Blume–Capel model on the kagome lattice, with J₁, h and D

The infinite kagome lattice consists of the integer points (x, y) with x and y not both even, with metric R² = x² + xy + y². Each site has a spin S = 0 or ±1, and H = Σ J SᵢSⱼ + Σ D Sᵢ² − Σ h Sᵢ, counting each pair once, with couplings labelled by symmetry class.

class | R² | example | pairs per site
1 | 1 | (1,0) to (0,1) | 2

Bound the ground-state energy per site, E₀, for (J₁, h, D) = (3, 7, 3), (3, 2, 3), (3, 11, 2), (4, 2, 3) and (−4, 1, 3).

With spatial averages M = ⟨S⟩, Q = ⟨S²⟩ and C = ⟨SᵢSⱼ⟩, the energy per site is E = 2J₁C₁ − hM + DQ. An inequality that holds in every state of a small cluster can be averaged over all the cluster's symmetry images. That makes it a linear constraint on these moments in any configuration, periodic or not. Below, a, b, c, … are the values on a cluster's sites, in order, and brackets give the classes of their pairs. Each step adds a constraint that the last optimum violates, and minimizes E again. The steps were picked from a wider search, with the final certificate known.

For (3, 7, 3), E = −7M + 3Q + 6C₁. Term by term, E ≥ −13 at the moments (M, Q, C₁) = (1, 0, −1).
On the site a (1,0), the integer N = a has ⟨N⟩ = M and ⟨N²⟩ = Q, so N(N−1) ≥ 0 gives L₁ = −M + Q ≥ 0. It was −1 at the last optimum; now linear programming gives E ≥ −10 at (1, 1, −1).
On (1,0), (0,1) [in class 1], (a+b)(a+b−1) ≥ 0 gives L₂ = −M + Q + C₁ ≥ 0. It was −1; now E ≥ −4 at (1, 1, 0).
On the sites of L₂, (a+b−1)(a+b−2) ≥ 0 gives L₃ = 1 − 3M + Q + C₁ ≥ 0. It was −1; now E ≥ −7/2 at (1/2, 1, −1/2).
On the sites of L₂, −a − b + ab ≥ −1 in all 3² states, so L₄ = 1 − 2M + C₁ ≥ 0. It was −1/2; now E ≥ −3 at (0, 1, −1).
On the equilateral triangle a (1,0), b (0,1), c (1,1) [all pairs in class 1], (a+b+c)(a+b+c−1) ≥ 0 gives L₅ = −M + Q + 2C₁ ≥ 0. It was −1; now E ≥ −2 at (1/2, 1/2, 0).
On the sites of L₅, (a+b+c−1)(a+b+c−2) ≥ 0 gives L₆ = 2 − 9M + 3Q + 6C₁ ≥ 0. It was −1; now E ≥ −4/3 at (1/3, 1/3, 0).
The certificate is E + 4/3 = L₅ + (2/3)L₆, in which no term is negative. From above, a search of periodic cells suggests S = −1 where x + y ≡ 0 mod 2; otherwise S = +1 (3-site cell). Per cell SᵢSⱼ sums to −2 over 6 pairs, and the moments are (1/3, 1, −1/3), so E₀ = −4/3.
Relative to the ordering energy (a uniformly random configuration’s energy minus this one’s), 2 + 4/3 = 10/3, the gap went 350%, 260%, 80%, 65%, 50%, 20%, 0, and dropping one constraint reopens it to 30% (L₅) or 20% (L₆).

For (3, 2, 3), E = −2M + 3Q + 6C₁. With L₁ to L₆, E ≥ −1 at (−1, 0, −1/2).
On the sites of L₂, (a+b)(a+b+1) ≥ 0 gives L₇ = M + Q + C₁ ≥ 0. It was −3/2; now E ≥ −1/3 at (−1/3, 1, −2/3).
On the sites of L₅, (a+b+c)(a+b+c+1) ≥ 0 gives L₈ = M + Q + 2C₁ ≥ 0. It was −2/3; now E ≥ 0 at (0, 0, 0).
The certificate is E = (5/2)L₅ + (1/2)L₈. Take S = 0 everywhere. Per cell SᵢSⱼ sums to 0 over 6 pairs, which matches the optimum, so E₀ = 0.
Relative to the ordering energy, 2, the gap went 50%, 17%, 0, and dropping one constraint reopens it to 42% (L₅) or 17% (L₈). For general couplings the multipliers are (h + D)/2 on L₅, 2D − 2J₁ on L₇ and (4J₁ − h − 3D)/2 on L₈. Varying h alone, the proof holds for −3 ≤ h ≤ 3. Above 3 the structure is beaten by S = −1 where x + y ≡ 0 mod 2; otherwise S = +1 (3-site cell), with moments (1/3, 1, −1/3).

For (3, 11, 2), E = −11M + 2Q + 6C₁. With L₁ to L₈, E ≥ −4 at (2/3, 2/3, 1/3).
The certificate is E + 4 = (1/2)L₁ + 3L₄ + (1/2)L₆. Take S = 0 where x + y ≡ 0 mod 2; otherwise S = +1 (3-site cell). Per cell SᵢSⱼ sums to 2 over 6 pairs, which matches the optimum, so E₀ = −4.
Relative to the ordering energy, 4/3 + 4 = 16/3, dropping one constraint reopens the gap to 10% (L₄) or 9.4% (L₆). Dropping just L₁ costs nothing. As C₁ = 1/3 − L₁ − L₄ + (1/3)L₆, any configuration within ε of E₀ has 1/3 − 2ε ≤ C₁ ≤ 1/3 + (2/3)ε.

For (4, 2, 3), E = −2M + 3Q + 8C₁. With L₁ to L₈, E ≥ −1 at (0, 1, −1/2).
On the sites of L₅, ab + ac + bc ≥ −1 in all 3³ states, so L₉ = 1 + 3C₁ ≥ 0. It was −1/2; now E ≥ −2/3 at (0, 2/3, −1/3).
The certificate is E + 2/3 = (5/2)L₅ + (1/2)L₈ + (2/3)L₉. Take S = −1 at (1,0); S = +1 at (1,1); otherwise S = 0, with periods (2,0), (0,2) (3-site cell). Per cell SᵢSⱼ sums to −2 over 6 pairs, which matches the optimum, so E₀ = −2/3.
Relative to the ordering energy, 2 + 2/3 = 8/3, the gap went 13%, 0, and dropping one constraint reopens it to 31% (L₅), 6.3% (L₈) or 13% (L₉). For general couplings the multipliers are (h + D)/2 on L₅, (D − h)/2 on L₈ and (2J₁ − 2D)/3 on L₉. Varying h alone, the proof holds for −3 ≤ h ≤ 3. Above 3 the structure is beaten by S = −1 where x + y ≡ 0 mod 2; otherwise S = +1 (3-site cell), with moments (1/3, 1, −1/3).

For (−4, 1, 3), E = −M + 3Q − 8C₁. With L₁ to L₉, E ≥ −8 at (0, 0, 1).
On the sites of L₂, (a−b)(a−b−1) ≥ 0 gives L₁₀ = Q − C₁ ≥ 0. It was −1; now E ≥ −6 at (1, 1, 1).
The certificate is E + 6 = L₁ + 2L₁₀ + 6(1 − C₁). Take S = +1 everywhere. Per cell SᵢSⱼ sums to 6 over 6 pairs, which matches the optimum, so E₀ = −6.
Relative to the ordering energy, 2 + 6 = 8, the gap went 25%, 0, and dropping one constraint reopens it to 25% (L₁₀). Dropping just L₁ costs nothing. For general couplings the multipliers are h on L₁, D − h on L₁₀ and h − 2J₁ − D on (1 − C₁). Varying h alone, the proof holds for 0 ≤ h ≤ 3.

The searches whose results were kept took 0.1 s.